Bound states of a network with five attractive vertices and two leads

The wires are AB, AD, BC, CE, CF, DE of length 1. Half-infinite leads start at C and D. A continuous ψ has the energy ∫ψ′² + Σαψ(vertex)², with α = −1 at A, B, C, E and F; α = 0 at D. Count the levels λ = −κ² below the continuum, and bound them.

Bounds on λ and κ are rounded outwards (lower ones down, upper ones up), and for the supersolution κ coth κℓ is rounded down and κ/sinh κℓ up. Percentages and factors come from the printed bounds, and are rounded up.

For given vertex values, named after the vertices, the least energy is approached with ψ linear on the wires and nearly constant on the leads:

A² + B² + 2C² + 2D² + E² − 2AB − 2AD − 2BC − 2CE − 2CF − 2DE
= (A − B − D)² + (D − B − E)² − (B + C + E)² + E² + 3(C − F/3)² − (1/3)F².

With two negative squares, there are exactly two negative levels.

Cutting every wire at its midpoint lowers all levels, and forcing ψ = 0 at a vertex's neighbours raises the lowest. Either way, each attractive vertex is left at the centre of a star, whose κ solves one equation.

vertex | cut star | pinned star
A, B, E | κ[2 tanh(κ/2)] = 1, κ ≤ 1.044 | unbound: Σ1/ℓ = 2 ≥ 1
C | κ[1 + 3 tanh(κ/2)] = 1, κ ≤ 0.553 | unbound: Σ1/ℓ = 3 ≥ 1
F | κ[tanh(κ/2)] = 1, κ ≤ 1.544 | unbound: Σ1/ℓ = 1 ≥ 1

So λ₁ ≥ −2.39. No pinned star binds, though the network does.

For given vertex values, the least energy plus κ²∫ψ² is a quadratic form. Its matrix Q has the diagonal α + κ×(leads) + Σκ coth κℓ and the off-diagonals −κ/sinh κℓ. At κ = 0.98, (κ coth κℓ, κ/sinh κℓ) is (1.301, 0.857) for ℓ = 1. Rounded down and applied to (14, 19, 21, 7, 15, 60), Q gives

A: 1.602×14 − 0.857×(19 + 7) = 0.146
B: 1.602×19 − 0.857×(14 + 21) = 0.443
C: 3.883×21 − 0.857×(19 + 15 + 60) = 0.985
D: 3.582×7 − 0.857×(14 + 15) = 0.221
E: 1.602×15 − 0.857×(21 + 7) = 0.034
F: 0.301×60 − 0.857×21 = 0.063

Such a positive vector with no negative row (a supersolution) makes Q positive semidefinite, so λ₁ ≥ −0.9604. In general Q has one negative pivot for each level below −κ². Take the pivots from A to F.

At κ = 0.973 they are 1.59, 1.13, 3.21, 2.88, 1.05, 0.0010, and at 0.972 the negative one is F's −0.00048, so −0.9468 ≤ λ₁ ≤ −0.9447.
At κ = 0.493 they are 1.16, 0.364, 0.194, −22.6, 2.11, 0.0011, and at 0.492 the negative ones are D's −24 and F's −0.00027, so −0.24305 ≤ λ₂ ≤ −0.24206.

Against those upper bounds, κ² of the deepest cut stars overstates the binding energies by at most a factor of 2.6 and a factor of 4.6, and the supersolution, with κ set just above the numerical ground state's, overstates the first by at most 1.7%.

With R the inverse of the zero-energy form's matrix, changing one α by −1/Rᵥᵥ makes that form singular, and a level passes through zero.

vertex | α | Rᵥᵥ | the count becomes
A | −1 | −1 | 1 for α ≥ 0
B | −1 | 0 | 2 for every α
C | −1 | 0 | 2 for every α
D | 0 | 0 | 2 for every α
E | −1 | 1 | 3 for α < −2
F | −1 | −3 | 1 for α ≥ −2/3